Bounds on the lowest ²Σ⁺ and ⁴Σ⁺ levels of BeLiH⁵⁺ (line with spacings R and 3R/2, R = 1 bohr)

Three electrons move in the continuum around fixed nuclei: H, Li and Be lie on a line in that order, with spacings R and 3R/2, where R = 1. In atomic units Ĥ = h₁ + h₂ + h₃ + 1/r₁₂ + 1/r₁₃ + 1/r₂₃, with h = −∇²/2 − 1/r_H − 3/r_Li − 4/r_Be. Energies omit the nuclear repulsion, 3/1 + 12/1.5 + 4/2.5 = 12.6. The point group is C∞v, of whose rotations about the z axis only multiples of 45° are used to sort the states. In each of the sectors ²Σ⁺ (totally symmetric) and ⁴Σ⁺, the levels are E₀ ≤ E₁ ≤ …, with each multiplet counted once. Enclose E₀.

Bounds are rounded outwards (lower ones and ρ down, upper ones up). Percentage gaps come from the printed numbers.

The simplest bound unites the centres. With the hydrogen-like g_A = −∇²/2 − 8/r_A, h = (1/8)g_H + (3/8)g_Li + (1/2)g_Be, so dropping the repulsion and filling each g's shells gives at least −72 for doublets (1s² 2s) and −48 for quartets (1s 2s 2p). The states of h below −1.85 are counted by the eigenvalues above 1 of its Birman–Schwinger kernel. Expanding that in 1950 Sturmians, with a bound on the rest, shows that eigenvalue number 24 is at most 0.967, so there are only 23: 9×σ + 5×π + 2×δ. Gaussian orbitals |i⟩ approximate those, and 2×π + 4×σ more allow for correlation. Bounds on their residuals prove h ≥ Σ eᵢ|i⟩⟨i| − 1.85(1 − P), where P projects on all 31. These are the main ones used below, with their radius about the centre of charge, their mean inverse distance from each kind of centre (which shows where they sit) and their e:

orbital | √⟨r²⟩ | ⟨1/r_H⟩ | ⟨1/r_Li⟩ | ⟨1/r_Be⟩ | e
1σ | 0.950 | 0.41 | 0.69 | 3.96 | −10.436
2σ | 0.825 | 0.98 | 3.01 | 0.74 | −8.144
3σ | 1.21 | 0.99 | 1.10 | 1.03 | −4.557
1π | 1.26 | 0.52 | 0.83 | 0.95 | −4.415
4σ | 1.7 | 0.76 | 0.94 | 0.74 | −3.825
5σ | 1.9 | 0.64 | 0.72 | 0.94 | −3.589
1δ | 1.9 | 0.44 | 0.58 | 0.58 | −2.676
6σ | 2.0 | 0.80 | 0.66 | 0.67 | −2.588

Without repulsion a configuration has its bare energy, the sum of its e. Bazley's projection restores part of the repulsion: by Cauchy–Schwarz, 1/r₁₂ is at least the operator that is (Q r₁₂ Q)⁻¹ on a set Q of orbital pairs and 0 elsewhere. One use of it is to split Ĥ into pairs, as half the sum of hᵢ + hⱼ + 2/rᵢⱼ. Each term is then above −17.234 (³Σ⁺) as a triplet and −17.399 (¹Σ⁺) as a singlet. That gives (3/4)(−17.234 − 17.399) ≥ −25.975 for doublets, which have on average 3/2 pairs of each kind, and (3/2)(−17.234) ≥ −25.851 for quartets, whose three pairs are all triplets. With the three projected repulsions kept together, a state with an electron outside P is only known to lie above the other two electrons' bound plus that electron's −1.85. That is a ceiling on the bounds, at −18.814 − 1.85 = −20.664 for doublets and −17.901 − 1.85 = −19.751 for quartets. With all pairs in Q, the sectors with the lowest bounds are:

sector | lowest configuration | bare | configurations | E₀ ≥
²Σ⁺ | (1σ)² 2σ | −10.436 − 10.436 − 8.144 = −29.016 | 1515 | −25.538
²Π | (1σ)² 1π | −10.436 − 10.436 − 4.415 = −25.287 | 1946 | −21.735
²Δ | (1σ)² 1δ | −10.436 − 10.436 − 2.676 = −23.548 | 1181 | ceiling
⁴Σ⁺ | 1σ 2σ 3σ | −10.436 − 8.144 − 4.557 = −23.137 | 614 | −20.882
⁴Π | 1σ 2σ 1π | −10.436 − 8.144 − 4.415 = −22.995 | 903 | −20.796
⁴Δ | 1σ 2σ 1δ | −10.436 − 8.144 − 2.676 = −21.256 | 529 | ceiling

The next bare energies in ²Σ⁺ are 1σ (2σ)² at −26.724, (1σ)² 3σ at −25.429 and (1σ)² 4σ at −24.697. The next bare energies in ⁴Σ⁺ are 1σ 2σ 4σ at −22.405, 1σ 2σ 5σ at −22.169 and 1σ 2σ 6σ at −21.168. With Q limited to pairs of the lowest orbitals (16 s in all), the ceiling and the first two levels' bounds are:

orbitals | ²Σ⁺ ceiling | E₀ ≥ | E₁ ≥ | ⁴Σ⁺ ceiling | E₀ ≥ | E₁ ≥
2 | −20.926 | −25.899 | −24.044 | −19.789 | −22.497 | −21.765
3 | −20.908 | −25.839 | −23.977 | −19.771 | −21.747 | −21.511
5 | −20.905 | −25.836 | −23.975 | −19.771 | −21.747 | −21.511
7 | −20.867 | −25.791 | −23.906 | −19.766 | −21.002 | −20.563
12 | −20.851 | −25.766 | −23.890 | −19.763 | −20.977 | −20.557
23 | −20.839 | −25.750 | −23.865 | −19.760 | −20.953 | −20.532
27 | −20.798 | −25.690 | −23.807 | −19.755 | −20.904 | −20.509
31 | −20.664 | −25.538 | −23.725 | −19.751 | −20.882 | −20.477

For a normalized ψ of K symmetrized correlated Gaussians, λ = ⟨Ĥ⟩ is an upper bound and r = (Ĥ − λ)ψ is the residual. If λ < ρ ≤ E₁, then (Ĥ − E₀)(Ĥ − ρ) ≥ 0, which gives Temple's E₀ ≥ λ − ‖r‖²/(ρ − λ). Even with half its kinetic energy, h is certified to stay above −22. So with T the electrons' kinetic energy and any s > 0, Ĥ + c ≥ (T + s)/2 for c = 66 + s/2. Dividing the product by Ĥ + c discounts the residual's short wavelengths, and gives the weighted bound E₀ ≥ λ − μ(ρ + c)/(ρ − λ) for a certified μ ≥ 2⟨r|(T + s)⁻¹|r⟩. Both norms are rounded up far enough to cover the rounding of λ.

²Σ⁺ has ρ = −23.725, s = 20 and c = 76:

K | λ | ‖r‖² | μ | Temple's bound | weighted bound | seconds
4 | −24.972 | 108 | 0.491 | −111.6 | −45.556 | 0.08
8 | −25.192 | 78.8 | 0.163 | −79.0 | −31.001 | 0.2
16 | −25.257 | 50.6 | 0.0630 | −58.3 | −27.407 | 0.5
32 | −25.287 | 26.9 | 0.0213 | −42.6 | −26.000 | 1.4
64 | −25.296 | 16.0 | 0.00490 | −35.5 | −25.460 | 5.0
128 | −25.2982 | 7.56 | 0.00110 | −30.11 | −25.3348 | 18
256 | −25.29866 | 3.55 | 0.000195 | −27.56 | −25.30514 | 76

In the last row ρ − λ = 1.57366, so the weighted bound subtracts 0.000195·52.275/1.57366 ≤ 0.00648.

⁴Σ⁺ has ρ = −20.477, s = 20 and c = 76:

K | λ | ‖r‖² | μ | Temple's bound | weighted bound | seconds
4 | −20.225 | 78.1 | 0.451 | no bound | no bound | 0.09
8 | −20.505 | 70.0 | 0.292 | −2520.6 | −599.531 | 0.2
16 | −20.711 | 62.3 | 0.178 | −287.0 | −62.947 | 0.5
32 | −20.793 | 37.6 | 0.0662 | −139.8 | −32.425 | 1.6
64 | −20.825 | 21.6 | 0.0180 | −82.9 | −23.697 | 5.1
128 | −20.833 | 12.1 | 0.00428 | −54.9 | −21.501 | 19
256 | −20.835 | 6.19 | 0.000955 | −38.2 | −20.984 | 77

In the last row ρ − λ = 0.358, so the weighted bound subtracts 0.000955·55.523/0.358 ≤ 0.149.

Here are the lower bounds together. In brackets is each one's gap to the best upper bound, relative to the ionization energy (the ion's ground energy, from a separate trial function, less this level's upper bound: −18.622 + 25.298 = 6.676 for ²Σ⁺) and the mean electron repulsion (2.141 for ⁴Σ⁺).

method | ²Σ⁺ | ⁴Σ⁺
united centres | −72 (700%) | −48 (1269%)
bare | −29.016 (56%) | −23.137 (108%)
pairs | −25.975 (10%) | −25.851 (234%)
Bazley, 31 orbitals | −25.538 (3.6%) | −20.882 (2.2%)
Temple | −27.56 (34%) | −38.2 (811%)
weighted | −25.30514 (0.097%) | −20.984 (7.0%)
E₀ ∈ | [−25.30514, −25.29866] | [−20.882, −20.835]

⁴Σ⁺ − ²Σ⁺ is in [4.41666, 4.47014], and the first row whose bound on ⁴Σ⁺ proves that order is "bare". Adding 12.6 for the centres puts ²Σ⁺ above −12.706, at least 5.391 above separated ground-state Be²⁺ + Li²⁺ + H⁺ (at most −(4 − 5/16)² − 9/2 ≤ −18.097, by a screened 1s² trial function). Adding 12.6 for the centres puts ⁴Σ⁺ above −8.282, at least 4.718 above separated ground-state Be³⁺ + Li²⁺ + H (−8 − 9/2 − 1/2 = −13). The lowest doublet is ²Σ⁺, as the same methods give ²Π ≥ −21.735 and at least −20.664 in every other sector. The lowest quartet is ⁴Σ⁺, as the same methods give ⁴Π ≥ −20.796 and at least −19.751 in every other sector. The last trial functions have these means, which are not bounds (Σ runs over the electrons or their pairs, and equivalent centres are averaged):

state | kinetic energy | r₁₂ | Σ1/rᵢⱼ | Σ1/r_H | Σ1/r_Li | Σ1/r_Be
²Σ⁺ | 18.222 | 1.28 | 3.521 | 1.841 | 4.415 | 7.989
⁴Σ⁺ | 15.201 | 1.68 | 2.141 | 2.651 | 4.607 | 5.426